10 repelling beads joined by 9 springs into a tree

Classical beads a to j move in three dimensions. Each of the springs ab, bc, bi, bj, cd, de, ef, fg, fh has the energy r²/2, and each of the 45 pairs of beads adds −ln r, r being their distance. Springs can cross. Enclose the lowest energy E₀.

Bounds are rounded outwards (lower ones down, upper ones up), the best c down, and energies in other dimensions up. Unless stated otherwise, gaps come from the printed bounds.

For any w > 0, −ln r ≥ m(w) − wr²/2 with m = (1 + ln w)/2, and equality at w = 1/r². Giving each pair a weight w leaves Σ m(w) plus a quadratic form in the positions, with the matrix Ω = L − L(w), where L is the springs' graph Laplacian and L(w) that of the weights. So Ω ⪰ 0 proves E₀ ≥ Σ m(w).

Equal weights. The degrees are 1, 4, 2, 2, 2, 3, 1, 1, 1, 1, and det(λ − L) = λ(λ − 1)³(λ⁶ − 15λ⁵ + 84λ⁴ − 216λ³ + 251λ² − 109λ + 10). Its lowest nonzero root, 0.1231, must cover the eigenvalue 10w of L(w), so w = 0.01231 and E₀ ≥ −76.45.

Paths. There are 9, 12, 7, 6, 5, 6 pairs at graph distances D = 1, 2, 3, 4, 5, 6. Try w = c/D². By Cauchy–Schwarz a pair's r² is at most D times the sum of r² along a shortest path, so it loads each spring there by c/D, shared equally among such paths. The loads, divided by c, are
bc: 1 + 4/2 + 4/3 + 4/4 + 5/5 + 6/6 = 7.3333
cd: 1 + 2/2 + 5/3 + 6/4 + 5/5 + 6/6 = 7.1667
de: 1 + 2/2 + 4/3 + 6/4 + 5/5 + 6/6 = 6.8333
ef: 1 + 3/2 + 3/3 + 3/4 + 5/5 + 6/6 = 6.25
ab bi bj: 1 + 3/2 + 1/3 + 1/4 + 1/5 + 2/6 = 3.6167
fg fh: 1 + 2/2 + 1/3 + 1/4 + 1/5 + 3/6 = 3.2833
Loads up to 1 keep Ω ⪰ 0, so c ≈ 0.1364. The unrounded c gives m ≈ −0.4962, −1.1894, −1.5948, −1.8825, −2.1057, −2.2880 and E₀ ≥ −65.46. Testing Ω directly allows c = 0.1688, for −60.66.

Free weights. E is convex in the Gram matrix of the beads, so its minimum in 9 dimensions is easy to find, and its unrounded distances give the best w, here rounded down.
pairs | D | r | w | m | r in 3D
ab bi bj | 1 | 1.710 | 0.342 | −0.0365 | 1.71
bc | 1 | 2.962 | 0.113 | −0.5902 | 2.96
cd | 1 | 2.821 | 0.125 | −0.5397 | 2.82
de | 1 | 2.721 | 0.135 | −0.5012 | 2.72
ef | 1 | 2.613 | 0.146 | −0.4621 | 2.61
fg fh | 1 | 1.623 | 0.379 | 0.0149 | 1.62
ac ci cj | 2 | 4.237 | 0.0556 | −0.9448 | 4.24
ai aj ij | 2 | 2.329 | 0.184 | −0.3464 | 2.33
bd | 2 | 5.783 | 0.0299 | −1.2549 | 5.78
ce | 2 | 5.542 | 0.0325 | −1.2133 | 5.54
df | 2 | 5.335 | 0.0351 | −1.1748 | 5.33
eg eh | 2 | 4.018 | 0.0619 | −0.8911 | 4.02
gh | 2 | 1.996 | 0.251 | −0.1912 | 2.00
ad di dj | 3 | 6.970 | 0.0205 | −1.4437 | 6.97
be | 3 | 8.505 | 0.0138 | −1.6415 | 8.50
cf | 3 | 8.155 | 0.015 | −1.5999 | 8.16
dg dh | 3 | 6.689 | 0.0223 | −1.4016 | 6.69
ae ei ej | 4 | 9.655 | 0.0107 | −1.7688 | 9.65
bf | 4 | 11.118 | 0.00809 | −1.9086 | 11.12
cg ch | 4 | 9.487 | 0.0111 | −1.7504 | 9.49
af fi fj | 5 | 12.248 | 0.00666 | −2.0058 | 12.25
bg bh | 5 | 12.437 | 0.00646 | −2.0211 | 12.44
ag ah gi gj hi hj | 6 | 13.557 | 0.00544 | −2.1070 | 13.46–13.66
Ω has the diagonal 0.186, 2.796, 1.526, 1.569, 1.517, 2.018, 0.252, 0.252, 0.186, 0.186, and exact elimination finds only the positive pivots 0.186, 0.464, 0.484, 0.446, 0.332, 0.578, 0.0005, 0.0003, 0.0008. So E₀ ≥ −55.456. Weights of 14 digits (<0.01 s) give −55.41784, and with the best of 150 descents in 3D,
−55.41784 ≤ E₀ ≤ −55.41767.

Relative to the spring energy, which the virial theorem fixes at 22.5, the gap is 93% with equal weights, 45% with paths, 23% with the best c and 0.00076% with free weights. The relaxed optimum spans 4 dimensions (numerically), with Σx² = 299, 2.71, 2.71, 1.99 along its principal axes. The trial has Σx² = 299, 4.70, 2.71. Of the gap, from unrounded values, under 0.1% is the quadratic form Ω, and the tangents lose over 99.9%, led by the row of ag (over 99.9%). The best energies found in 1D (−53.1452) and in 2D (−55.1989) obey the same bound.